Casimir bounds for spins 5/2 on a triangular prism with all its sides capped

All 9 sites have spin s = 5/2. H = Σ J Sᵢ·Sⱼ over 21 bonds:
J = 2 on 1–2, 1–3, 1–4, 2–3, 2–5, 3–6, 4–5, 4–6, 5–6
J = 1 on 1–7, 1–9, 2–7, 2–8, 3–8, 3–9, 4–7, 4–9, 5–7, 5–8, 6–8, 6–9
Bound E₀, the lowest of its 1.0×10⁷ energies, by splitting H into solvable pieces.

Bounds are rounded outwards (lower ones down, upper ones up). Gaps, the slack and its shares come from the printed numbers.

If H is a sum of pieces, E₀ is at least the sum of their lowest eigenvalues. S(A) sums the spins on the sites A, so S(A)² = Σ s(s+1) + 2Σ Sᵢ·Sⱼ. Two such spins of sizes a and b, coupled to c (written a ⊗ b → c), have S(A)·S(B) = [c(c+1) − a(a+1) − b(b+1)]/2. Images are under the 12 symmetries generated by (2 3)(5 6)(7 9), (1 2)(4 5)(8 9) and (1 4)(2 5)(3 6).

Minimizing each bond, E₀ ≥ −9×2×(5/2)×(5/2 + 1) − 12×(5/2)×(5/2 + 1) = −262.5. That would need S₁·S(2,3,4,7,9) = −5×8.75 = −43.75, below its minimum −33.75.

A star is a site with some of its neighbours. A linear program shares the couplings among stars:
  S₁·S(2,3,4,7,9) ≥ −(5/2)×(25/2 + 1) = −33.75 [6 images]
Pairs in several pieces get their full J: 2×1 = 2 on 1–2, 1–4 (and pairs equivalent by symmetry). So E₀ ≥ −6×33.75 = −202.5. No weights do better: ⟨Sᵢ·Sⱼ⟩ = −6.25 on 1–2, 1–3, 1–7, 1–9, 2–3, 2–7, 2–8, 3–8, 3–9, 4–5, 4–6, 4–7, 4–9, 5–6, 5–7, 5–8, 6–8, 6–9; −8.75 on 1–4, 2–5, 3–6 obeys all such inequalities at this energy. But it makes S(1,4,7)² = 26.25 + 2×(−8.75 − 2×6.25) = −16.25, below its minimum 0.75.

Adding triangles:
  S(1,2,3)² ≥ (1/2)×(3/2) = 0.75; likewise S(4,5,6)²
  0.5 S(1,4,7)² ≥ 0.5×(1/2)×(3/2) = 0.375; likewise S(1,4,9)², S(2,5,7)², S(2,5,8)², S(3,6,8)² and S(3,6,9)²
Pairs in several pieces get their full J: 2×1 = 2 on 1–4 (and pairs equivalent by symmetry). Subtract the squares' s(s+1) terms, 15×8.75 = 131.25. So E₀ ≥ 2×0.75 + 6×0.375 − 131.25 = −127.5. Bicliques such as S(1,5)·S(2,4,7) gain nothing.

S(A)², S(B)² and S(A)·S(B) commute, so mixed pieces are solvable too, bonded or not:
  0.64 S(7,8,9)·S(1…6) + 0.1 S(7,8,9)² + 0.82 S(1…6)² is least at 15/2 ⊗ 3 → 9/2: 0.64×(−25.5) + 0.1×63.75 + 0.82×12 = −0.105
  −0.2 S(1,4,7)·S(3,6,8) + 0.09 S(1,4,7)² + 0.09 S(3,6,8)² is least at 1/2 ⊗ 1/2 → 1: −0.2×0.25 + 0.09×0.75 + 0.09×0.75 = 0.085 [3 images]
  −0.24 S₁·S(5,6,8) + 0.09 S(5,6,8)² is least at 5/2 ⊗ 5/2 → 5: −0.24×6.25 + 0.09×8.75 = −0.7125 [6 images]
  −0.48 S₁·S(5,6) + 0.19 S(5,6)² is least at 5/2 ⊗ 3 → 11/2: −0.48×7.5 + 0.19×12 = −1.32 [6 images]
Pairs in several pieces get their full J: 1.64 + 0.38 + 0.18 − 0.2 = 2 on 1–2; 1.64 + 2×0.18 = 2 on 1–4; 1.64 − 0.2 − 2×0.24 − 2×0.48 = 0 on 1–5; 0.64 + 2×0.18 = 1 on 1–7; 0.64 − 2×0.2 − 0.24 = 0 on 1–8; 0.2 − 0.2 = 0 on 7–8 (and pairs equivalent by symmetry). Subtract the squares' s(s+1) terms, 10.74×8.75 = 93.975. So E₀ ≥ −0.105 + 3×0.085 − 6×0.7125 − 6×1.32 − 93.975 = −106.02.

Any state's mean energy bounds E₀ from above. A collinear state with 2, 3, 4 down frustrates 1–7, 1–9, 2–3, 5–6, 5–7, 5–8, 6–8, 6–9 and gives −7×12.5 − 6×6.25 + 6×6.25 + 2×12.5 = −62.5. In a coupled state Sᵢ acts as gᵢS(A) (projection theorem), with g = 1 at first. Joining A to B adds the energy K times the product S(A)·S(B), where K = Σ J gᵢgⱼ over the bonds between them:
  Align S(2,4) to 5: g = 1/2.
  Align S(3,7) to 5: g = 1/2.
  S(2,4) with S₅, 5 ⊗ 5/2 → 5/2: product (8.75 − 30 − 8.75)/2 = −15, K = 2×2×(1/2) = 2, energy −30; g scales by (30 − 15)/8.75 = 12/7 and −5/7.
  S₁ with S(2,4,5), 5/2 ⊗ 5/2 → 2: product (6 − 8.75 − 8.75)/2 = −5.75, K = 2×2×(6/7) = 24/7, energy −138/7; g scales by 1/2 and 1/2.
  S(1,2,4,5) with S(3,7), 2 ⊗ 5 → 3: product (12 − 6 − 30)/2 = −12, K = 2×(1/2)×(1/2) + 1×(1/2)×(1/2) + 2×(3/7)×(1/2) + 2×1×(3/7)×(1/2) + 1×(−5/14)×(1/2) = 10/7, energy −120/7; g scales by (6 − 12)/12 = −1/2 and 3/2.
  S(1…5,7) with S₈, 3 ⊗ 5/2 → 7/2: product (15.75 − 12 − 8.75)/2 = −2.5, K = 1×(−3/14) + 1×(3/4) + 1×(5/28) = 5/7, energy −25/14; g scales by (12 − 2.5)/15.75 = 38/63 and 25/63.
  S(1…5,7,8) with S₉, 7/2 ⊗ 5/2 → 6: product (42 − 15.75 − 8.75)/2 = 8.75, K = 1×(−19/126) + 1×(19/42) + 1×(−19/147) = 76/441, energy 95/63; g scales by (15.75 + 8.75)/42 = 7/12 and 5/12.
  S(1…5,7,8,9) with S₆, 6 ⊗ 5/2 → 7/2: product (15.75 − 42 − 8.75)/2 = −17.5, K = 2×(19/72) + 2×(−19/252) + 2×(95/1512) + 1×(25/108) + 1×(5/12) = 145/126, energy −725/36.
So E₀ ≤ −30 − 138/7 − 120/7 − 25/14 + 95/63 − 725/36 = −7331/84, with S = 7/2.

method | certified E₀ | relative gap to −97.393
21 bonds | ≥ −262.500 | 170%
+ 189 stars | ≥ −202.500 | 108%
+ 14 triangles | ≥ −127.500 | 31%
+ 30 bicliques | ≥ −127.500 | 31%
16 pieces as above | ≥ −106.020 | 8.9%
best mixed pieces found (0.1 s) | ≥ −105.755 | 8.6%
SDP, ⟨O†O⟩ ≥ 0 for O linear in the spins (6 moments, <0.1 s) | ≥ −115.501 | 19%
SDP, O quadratic (80 moments, 0.1 s) | ≥ −100.546 | 3.2%
collinear | ≤ −62.500 | 36%
coupled | ≤ −87.273 | 10%
matrix-product state (80 multiplets kept, S = 9/2, 5 s) | ≤ −97.393 | 0

Uncertified ⟨Sᵢ·Sⱼ⟩, averaged over images, in the matrix-product state (coupled state in brackets): −3.30 (−2.96) on 1–2, −6.72 (−5.68) on 1–4, −1.45 (−1.47) on 1–7. The last split's slack, −97.393 + 106.02 = 8.627, divides among its pieces by how far their means in that state (from unrounded correlations) exceed their minima:
piece | mean | minimum | share with images
−0.24 S₁·S(5,6,8) + 0.09 S(5,6,8)² | −0.07 | −0.7125 | 45%
−0.2 S(1,4,7)·S(3,6,8) + 0.09 S(1,4,7)² + 0.09 S(3,6,8)² | 0.88 | 0.085 | 28%
−0.48 S₁·S(5,6) + 0.19 S(5,6)² | −0.955 | −1.32 | 25%
0.64 S(7,8,9)·S(1…6) + 0.1 S(7,8,9)² + 0.82 S(1…6)² | 0.07 | −0.105 | 2%